Does a stack of four dielectric layers reflect at every angle up to 60°?

An infinite stack of period 1 has thicknesses d = 0.4, 0.3, 0.2 and 0.1 and permittivities ε = 8, 20, 16 and 10. Let ν be the period over the vacuum wavelength, and λ = (2πν)². Light that has angle θ in vacuum obeys −(p u′)′ = λ w u, with p = 1 and w = ε − sin²θ for TE waves, or p = 1/ε and w = 1 − sin²θ/ε for TM waves. The first gap runs from ν₁ to ν₂. Is any frequency in it for both polarizations and all θ ≤ 60°?

Bounds are rounded outwards (lower ones down, upper ones up). Percentages come from the printed numbers.

As θ grows w falls, so by min–max every edge rises, and only ν₂ at 0° and ν₁ at 60° matter. At 0° the two polarizations have the same bands, so start there with TE. The edges are the two lowest antiperiodic eigenvalues λⱼ = 1/xⱼ, and by Hadamard's theorem the period's transfer matrix has (2 + tr T)/4 = Π(1 − λxⱼ). A layer with r = d/p, m = wd and φ² = λrm multiplies (u, pu′) by [[cos φ, r sin φ/φ], [−λm sin φ/φ, cos φ]]. The running product T is a power series with exact rational coefficients, shown here cut short and rounded:

through layer | r | m | T₁₁ | T₁₂ | T₂₁ | T₂₂
1 | 0.4 | 3.2 | 1 − 0.64λ + 0.068267λ² | 0.4 − 0.085333λ | −3.2λ + 0.68267λ² | 1 − 0.64λ + 0.068267λ²
2 | 0.3 | 6 | 1 − 2.5λ + 1.2721λ² | 0.7 − 0.72733λ | −9.2λ + 9.2027λ² | 1 − 3.94λ + 2.0113λ²
3 | 0.2 | 3.2 | 1 − 4.66λ + 4.1259λ² | 0.9 − 1.7607λ | −12.4λ + 20.488λ² | 1 − 6.5λ + 5.8555λ²
4 | 0.1 | 1 | 1 − 5.95λ + 6.4288λ² | 1 − 2.4573λ | −13.4λ + 25.785λ² | 1 − 7.45λ + 7.9566λ²

The full, unrounded product has
(2 + tr T)/4 ≈ 1 − 3.35 λ + 3.59636 λ² − 1.54257 λ³ + 0.354594 λ⁴ − 0.0507323 λ⁵ + …

The xⱼ are the Green's operator's eigenvalues, all positive, and Newton's identities give its traces sₙ = Σ xⱼⁿ:
s₁ = Σr Σm/4 = 1×13.4/4 = 3.35
s₂ ≈ 3.35 s₁ − 3.59636 × 2 ≈ 4.02978
s₃ ≈ 3.35 s₂ − 3.59636 s₁ + 1.54257 × 3 ≈ 6.07967
s₄ ≈ 3.35 s₃ − 3.59636 s₂ + 1.54257 s₁ − 0.354594 × 4 ≈ 9.62359
s₅ ≈ 3.35 s₄ − 3.59636 s₃ + 1.54257 s₂ − 0.354594 s₁ + 0.0507323 × 5 ≈ 15.6563

Since x₁ ≤ s₁, ν₁ ≥ 0.0869 (Lyapunov, Krein). The ratio sₙ/sₙ₋₁ bounds x₁ from below, being a weighted mean of the xⱼ. Likewise the roots of (s₃ − xs₂)(s₅ − xs₄) = (s₄ − xs₃)² are Ritz values, and bound x₁ and x₂ from below. From these s₂ to s₅, x² − 2.5202x + 1.4141 ≈ 0, so x₁ ≥ 1.6769 and x₂ ≥ 0.843. Each leaves less of s₅ for the other: x₁⁵ + x₂⁵ ≤ s₅, with x₂ ≤ x₁, gives x₁ ≤ 1.7241 and x₂ ≤ 1.20. The exact traces confirm all four. Without rounding, in terms of ν = 1/(2π√x), and ending at other traces, against a true gap of about 0.034777 (uncertified, from the roots of 2 + tr T):

last trace | ν₁ | ν₂ | share of the gap proved
1 | ≥ 0.0869 | ≥ 0.122 | none
2 | [0.112, 0.146] | ≥ 0.133 | none
3 | [0.117, 0.130] | ≥ 0.135 | 14.4%
4 | [0.1199, 0.1259] | [0.138, 0.304] | 34.8%
5 | [0.1212, 0.1230] | [0.145, 0.174] | 63.3%
6 | [0.12175, 0.12195] | [0.1538, 0.1588] | 91.6%
7 | [0.121819, 0.121837] | [0.15616, 0.15690] | 98.7%
8 | [0.1218257, 0.1218272] | [0.15654, 0.15665] | 99.8%
9 | [0.1218262, 0.1218264] | [0.156594, 0.156609] | 99.97%

For TM at 60°:

through layer | r | m | T₁₁ | T₁₂ | T₂₁ | T₂₂
1 | 3.2 | 0.3625 | 1 − 0.58λ + 0.056067λ² | 3.2 − 0.61867λ | −0.3625λ + 0.070083λ² | 1 − 0.58λ + 0.056067λ²
2 | 6 | 0.28875 | 1 − 3.6213λ + 1.7321λ² | 9.2 − 8.6032λ | −0.65125λ + 0.63495λ² | 1 − 2.3703λ + 1.1290λ²
3 | 3.2 | 0.190625 | 1 − 6.0103λ + 5.0958λ² | 12.4 − 19.319λ | −0.841875λ + 1.5433λ² | 1 − 4.429λ + 3.6857λ²
4 | 1 | 0.0925 | 1 − 6.8984λ + 6.9304λ² | 13.4 − 24.337λ | −0.934375λ + 2.1396λ² | 1 − 5.6223λ + 5.6956λ²

The full, unrounded product has
(2 + tr T)/4 ≈ 1 − 3.13015625 λ + 3.156496 λ² − 1.271837 λ³ + 0.2746200 λ⁴ − 0.03690458 λ⁵ + …

s₁ = Σr Σm/4 = 13.4×0.934375/4 = 3.13015625
s₂ ≈ 3.13015625 s₁ − 3.156496 × 2 ≈ 3.484886
s₃ ≈ 3.13015625 s₂ − 3.156496 s₁ + 1.271837 × 3 ≈ 4.843423
s₄ ≈ 3.13015625 s₃ − 3.156496 s₂ + 1.271837 s₁ − 0.2746200 × 4 ≈ 7.043211
s₅ ≈ 3.13015625 s₄ − 3.156496 s₃ + 1.271837 s₂ − 0.2746200 s₁ + 0.03690458 × 5 ≈ 10.51523

From these s₂ to s₅, x² − 2.33060x + 1.21808 ≈ 0, so x₁ ≥ 1.5392 and x₂ ≥ 0.791. Then x₁ ≤ 1.5914 and x₂ ≤ 1.14. The exact traces confirm all four. Without rounding, in terms of ν = 1/(2π√x), and ending at other traces, against a true gap of about 0.03338:

last trace | ν₁ | ν₂ | share of the gap proved
1 | ≥ 0.0899 | ≥ 0.127 | none
2 | [0.116, 0.151] | ≥ 0.138 | none
3 | [0.122, 0.136] | ≥ 0.139 | 8.99%
4 | [0.1247, 0.1314] | [0.142, 0.322] | 31.8%
5 | [0.1261, 0.1283] | [0.149, 0.179] | 62.0%
6 | [0.12685, 0.12712] | [0.1574, 0.1627] | 90.7%
7 | [0.126947, 0.126971] | [0.15988, 0.16065] | 98.6%
8 | [0.1269556, 0.1269577] | [0.16027, 0.16038] | 99.8%
9 | [0.1269563, 0.1269566] | [0.160326, 0.160342] | 99.97%

So ν₁ at 60° lies in [0.1269563, 0.1269566] for TM, and nine traces likewise put it in [0.12461, 0.12462] for TE, against [0.156594, 0.156609] for ν₂ at 0°. Hence 0.1269566 < ν < 0.156594 is in the gap throughout, which is 85% of the gap proved at 0°.